One proton and two neutrons in the 0f7/2 shell with a hexadecapole force: bounds on the lowest I = 11/2, T = 1/2 level

One proton and two neutrons occupy one j = 7/2 orbit, a finite basis of 16 states. In MeV,
H = −n₀ − 0.37 n₁ + 0.33 n₂ + 0.44 n₃ − 0.11 n₄ − 0.45 n₅ + 0.33 n₆ − 0.07 n₇,
where n_J counts the pairs of angular momentum J = 0, …, 7 (isospin 1 for even J, 0 for odd). The pair energies are those of a pure hexadecapole–hexadecapole attraction, rounded. Bound E, the lowest of the two levels with total spin I = 11/2 and isospin T = 1/2.

Bounds are rounded outwards (lower ones down, upper ones up). Gaps and percentages come from the printed numbers.

⟨H⟩ depends only on the mean n_J ≥ 0, so minimizing it under any conditions that every state obeys bounds E from below. There are 3·2/2 = 3 pairs, so E ≥ 3·(−1) = −3. Written as a sum over pairs, T² fixes Y = n₀ + n₂ + n₄ + n₆ at T(T + 1)/2 + 3·3·1/8 = 3/2. Likewise I² fixes X = 2 n₁ + 6 n₂ + 12 n₃ + 20 n₄ + 30 n₅ + 42 n₆ + 56 n₇ at I(I + 1) + 3·1·j(j + 1) = 143/4 + 189/4 = 83. These sum rules give −1.62, at n₀ = 3/2, n₅ = 1/26 and n₇ = 19/13.

The square of the rank-k multipole operator (k = 2, …, 7) can't be negative. Recoupled into pairs, it is G_k = 3 + 2 Σ R_k(J) n_J ≥ 0, with R_k(J) = −8(−1)^J{7/2 7/2 J; 7/2 7/2 k} (a 6j symbol). The isovector one (k ≥ 1) is G′_k = 9 + 2 (Σ_(J even) − 3 Σ_(J odd)) R_k(J) n_J ≥ 0. The SO(5) quasi-spin Casimir gives n₀ = [(3 − v)(19 − v)/4 + t(t + 1) − 3/4]/8 at seniority v and reduced isospin t. State counting allows (v, t) = (3, 1/2), so n₀ = 0.

Of these 14 inequalities the minimum violates two. Each step imposes the violated one that raises the bound most.
1. Imposing n₀ ≤ 0 gives E ≥ −0.73, at n₄ = 3/2, n₅ = 31/26 and n₇ = 4/13. In its place, G′₁ (which was −0.81) would give −1.57.
Now all 14 hold. The linear program's multipliers give a certificate, in which no term after the first is negative in this sector. Using Σ n_J = 3,
H = −47/65 + (159/325) n₁ + (419/650) n₂ + (1499/1300) n₃ + (77/650) n₆ + (777/1300) (−n₀) + (158/325) (Y − 3/2) + (19/1300) (X − 83) ≥ −47/65.
Leaving out one group at a time, the linear program falls to −1.57 without seniority, and can spare the G′_k, the even-rank G_k or the odd-rank G_k.

Trial states in this sector bound E from above. One of greatest G₂, with n_J ≈ 0, 0, 0.90, 0.35, 0.54, 0.16, 0.06, 0.99, gives E ≤ 0.27. The best I = 11/2, T = 1/2 vector in 9 determinants (7 ms), with n_J ≈ 0, 0, 0.28, 0.19, 0.54, 1.31, 0.69, 0.002, gives E ≤ −0.24. The best vector's excess of 0.49 MeV over −0.73 comes from the certificate's terms (multiplier times value in the unrounded state), led by (1499/1300)·0.186 for n₃ (44%), (419/650)·0.276 for n₂ (36%) and (77/650)·0.689 for n₆ (17%). The other 3% is rounding.

For O of the form a†a†a† (T1) or a†a†a (T2), the three-body terms of O†O + OO† ≥ 0 cancel, which leaves 37 matrix conditions on the n_J, of size ≤ 8. Step 1 satisfies them all, so they gain nothing.
conditions | E ≥ | gap | time
sum rules | −1.62 | 96% | <1 ms
linear program | −0.73 | 34% | 1 ms
+ T1 | −0.73 | 34% | 20 ms
+ T2 | −0.73 | 34% | 40 ms
Gaps to the upper bound are shares of the 1.44 MeV spread of the pair energies. So −0.73 ≤ E ≤ −0.24 MeV.

Adding ⟨H⟩ ≤ −0.24 and extremizing each n_J encloses its mean in the true lowest state.
J | linear program | + T1, T2
0 | 0.00 to 0.00 | 0.00 to 0.00
1 | 0.00 to 0.84 | 0.00 to 0.84
2 | 0.00 to 0.75 | 0.00 to 0.75
3 | 0.00 to 0.42 | 0.00 to 0.42
4 | 0.13 to 1.50 | 0.13 to 1.50
5 | 0.00 to 1.50 | 0.00 to 1.50
6 | 0.00 to 1.24 | 0.00 to 1.19
7 | 0.00 to 1.03 | 0.00 to 1.03